Boundary terms in a cluster bound for the ionic Hubbard model on a chain with four-rings, pentagons and four sites per cell at n = 1

Spin-½ electrons move on an infinite one-dimensional lattice with sites A, B, C and D in each cell. Each cell's bonds, with the far end's cell offset in brackets, are of three types:
  α: A–B, A–D, A–B(1), A–D(1)
  β: B–C, C–D
  γ: C–C(1)
Coordination numbers are 4 for A and C, and 3 for B and D.

  H = −Σ_bonds t T_ij + Σ_sites [U d_i + ε n_i],

with T_ij = Σ_σ (c†_iσ c_jσ + h.c.), n_i = n_i↑ + n_i↓ and d_i = n_i↑ n_i↓. Here t = 1 and U = 2; ε = −1 on A; ε = 1 on B, C and D. There is n = 1 electron per site, and e is the ground-state energy per site.

Take the cluster A0 B0 C0 D0 B1 C1, with sites numbered 1 to 6 in that order. Sites are named by position, so B1 is site B of cell 1. Which equalities between the means of equivalent operators raise its lower bound on e most, once the weights of H's own terms are optimized?

Bounds are rounded outwards (lower ones down, upper ones up). Gaps and percentages come from the printed numbers.

Averaging a ground state over the lattice's symmetries keeps its energy and gives equivalent terms equal means. The equivalent sites are B ~ D. So if a cluster operator h has the same total coefficient, for each type of term, as one cell of H − μ Σ n_i, then 4e − 4μ = ⟨h⟩, which is at least the lowest level λ of h over all sectors of particle number and Sᶻ. Each bound has its own best μ, and a cluster's means refer to a mixture of the lowest states of h with the right density. The cluster has the bonds α 12 14 15, β 23 34 56, γ 36. Equal weights give
  h = −(4/3)(T_12 + T_14 + T_15) − (2/3)(T_23 + T_34 + T_56) − T_36 + 2 d_1 + (4/3)(d_2 + d_4 + d_5) + (d_3 + d_6) − n_1 + (2/3)(n_2 + n_4 + n_5) + 0.5(n_3 + n_6) − μ[n_1 + (2/3)(n_2 + n_4 + n_5) + 0.5(n_3 + n_6)],
and e ≥ −1.0230 at μ ≈ 1.25. The largest sector has 400 states. Some of the means that should agree are (uncertified)
  d_2 0.042, d_4 0.042, d_5 0.246;
  n_2 0.605, n_4 0.605, n_5 1.069;
  n_3 1.134, n_6 1.151;
  T_12 0.910, T_14 0.910, T_15 1.228;
  T_23 0.752, T_34 0.752, T_56 1.092.
The optimized weights, at μ = 1.22, round to
  h = −2.87(T_12 + T_14)/2 − 1.13 T_15 − 1.53(T_23 + T_34)/2 − 0.47 T_56 − T_36 + 2 d_1 + 3.5(d_2 + d_4)/2 + 0.5 d_5 + 1.37 d_3 + 0.63 d_6 − 2.22 n_1 − 0.51(n_2 + n_4)/2 + 0.07 n_5 − 0.25 n_3 + 0.03 n_6.
With 0, 1, 2, … electrons the lowest levels are about 0.00, −3.84, −6.96, −8.05, −8.76, −8.948, −8.952, −8.75, −7.71, −6.06, −4.20, −1.14, 2.24. The proved minimum gives e ≥ [−8.9519 + 1.22 × 4]/4 ≥ −1.0180. A separate certificate, not shown, has less rounded coefficients, and its own minimum over all particle numbers gives −1.0173.

Upper bounds come from trial states. Uncorrelated sites, filled at random so as to minimize just the on-site terms, have energy 0.5. A Hartree–Fock state (local spins up to 0.29, a net spin of 0.14 per site) gives e ≤ −0.5625. Matrix-product states of bond dimension 16, 40 and 100 give e ≤ −0.5324, −0.5551 and −0.5731. A gap is the distance from a lower bound to −0.5731, relative to the energy 0.5 + 0.5731 = 1.0731 gained over the uncorrelated sites.

If operators F and G are equivalent in the lattice, a multiple of F − G may be added to h, and the best one forces ⟨F⟩ = ⟨G⟩. We write X_ij = Σ_σ (c†_iσ c_jσ + h.c.) n_i,−σ. For the five types of operator whose means disagree most, among simple ones on up to three orbitals, imposing just the most violated relation gives
  n_1 T_26 − n_1 T_35, with mean 0.387: e ≥ −1.0108;
  n_6 T_13 − n_3 T_16, with mean 0.300: e ≥ −1.0121;
  n_3 T_26 − n_6 T_35, with mean 0.264: e ≥ −1.0129;
  T_26 − T_35, with mean 0.257: e ≥ −1.0126;
  n_5 T_26 − n_2 T_35, with mean 0.241: e ≥ −1.0126.
Each step below makes such trials and keeps the best, reoptimizing all coefficients. An arrow is a translation, and ~ another symmetry.
step | F | G | their sites | ⟨F⟩, ⟨G⟩ before | both after | lower bound | its rise as a share of the starting gap
1 | n_1 T_26 | n_1 T_35 | A0 B0 C1 ~ A0 C0 B1 | 0.171, −0.216 | −0.046 | −1.0108 | 1.5%
2 | n_5 T_13 | n_4 T_16 | B1 A0 C0 ~ D0 A0 C1 | −0.131, −0.451 | −0.289 | −0.9868 | 5.4%
3 | n_5 T_46 | n_4 T_35 | B1 D0 C1 ~ D0 C0 B1 | 0.304, −0.100 | 0.033 | −0.9772 | 2.2%
4 | X_13 | X_16 | A0 C0 ~ A0 C1 | −0.173, −0.286 | −0.237 | −0.9728 | 1.0%
5 | T_46 | T_35 | D0 C1 ~ C0 B1 | 0.049, −0.059 | −0.001 | −0.9693 | 0.8%
6 | X_31 | X_61 | C0 A0 ~ C1 A0 | −0.120, −0.181 | −0.149 | −0.9669 | 0.5%
7 | n_2 T_13 | n_5 T_16 | B0 A0 C0 ~ B1 A0 C1 | −0.377, −0.432 | −0.399 | −0.9658 | 0.2%
8 | T_26 | T_35 | B0 C1 ~ C0 B1 | 0.040, 0.004 | 0.019 | −0.9646 | 0.3%
9 | n_3 n_5 n_6 | n_2 n_3 n_6 | C0 B1 C1 ~ B0 C0 C1 | 0.611, 0.554 | 0.578 | −0.9638 | 0.2%

At step 2 the largest mismatch, 0.446 between n_6 T_13 and n_3 T_16, would have gained 0.0134, against 0.0240 for the one kept.

Optimizing the weights of H's terms imposes 10 relations and gives −1.0173. Whole families, with S_i the spin at i, P_ij = c†_i↑ c†_i↓ c_j↓ c_j↑ + h.c., Y_ij = Σ_σ (c†_iσ c_jσ + h.c.)(n_i,−σ − n_j,−σ)², S_ij = ½ c†_i σ c_j + h.c. (σ being the Pauli matrices) and R_kij = c†_k↑ c†_k↓ (c_i↓ c_j↑ + c_j↓ c_i↑) + h.c., add to that:
family | more relations | lower bound | share of that gap closed
+ n_k T_ij | 30 | −0.9680 | 11%
+ T_ij | 3 | −0.9681 | 11%
+ d_k T_ij | 30 | −0.9762 | 9.3%
+ X_ij | 18 | −0.9774 | 9.0%
+ S_k·S_ij | 30 | −0.9805 | 8.3%
+ R_kij | 30 | −0.9945 | 5.1%
+ Y_ij | 7 | −0.9948 | 5.1%
+ n_k S_i·S_j | 30 | −1.0038 | 3.0%
+ n_k n_i n_j | 8 | −1.0123 | 1.1%
+ P_ij | 7 | −1.0127 | 1.0%
+ d_k S_i·S_j | 30 | −1.0130 | 1.0%
+ n_i n_j | 7 | −1.0131 | 0.9%
+ n_i d_j | 18 | −1.0143 | 0.7%
+ S_i·S_j | 7 | −1.0150 | 0.5%
+ the families on up to two orbitals together | 74 | −0.9620 | 12%
The first eight families' largest mismatches at the optimized weights are n_1 T_26 0.171 against n_1 T_35 −0.216; T_26 0.049 against T_35 −0.208; d_1 T_26 0.094 against d_1 T_35 −0.044; X_13 −0.166 against X_16 −0.309; S_3·S_56 0.083 against S_6·S_23 −0.014; R_634 0.008 against R_356 −0.087; Y_26 0.013 against Y_35 −0.118; n_1 S_5·S_6 −0.023 against n_1 S_2·S_3 −0.054.
The family d_i d_j, with seven relations, gains next to nothing alone and has no row. The last row took 14 s from a warm start, and the nine chosen relations reach 97% of its gain over their starting point.

The gap 0.3889 of the best bound splits among the terms of H by the difference of their uncertified means:
term | coefficient per site | mean in the bound | in the best trial state | part of the gap
d_i on A | 0.5 | 0.4212 | 0.5406 | 0.0597
n_i on A | −0.25 | 1.3378 | 1.4999 | −0.0405
n_i on B and D | 0.5 | 0.8188 | 0.7410 | −0.0389
T_ij on α bonds | −1 | 1.0007 | 0.6805 | 0.3202
T_ij on β bonds | −0.5 | 0.5054 | 0.7268 | −0.1107
T_ij on γ bonds | −0.25 | 1.7122 | 0.9079 | 0.2011
Three smaller terms, not listed, make up −0.0020.

Result: −0.9620 ≤ e ≤ −0.5731, a gap of 36%. The lower bound comes from adding the families on up to two orbitals together, by a separate certificate that is not shown.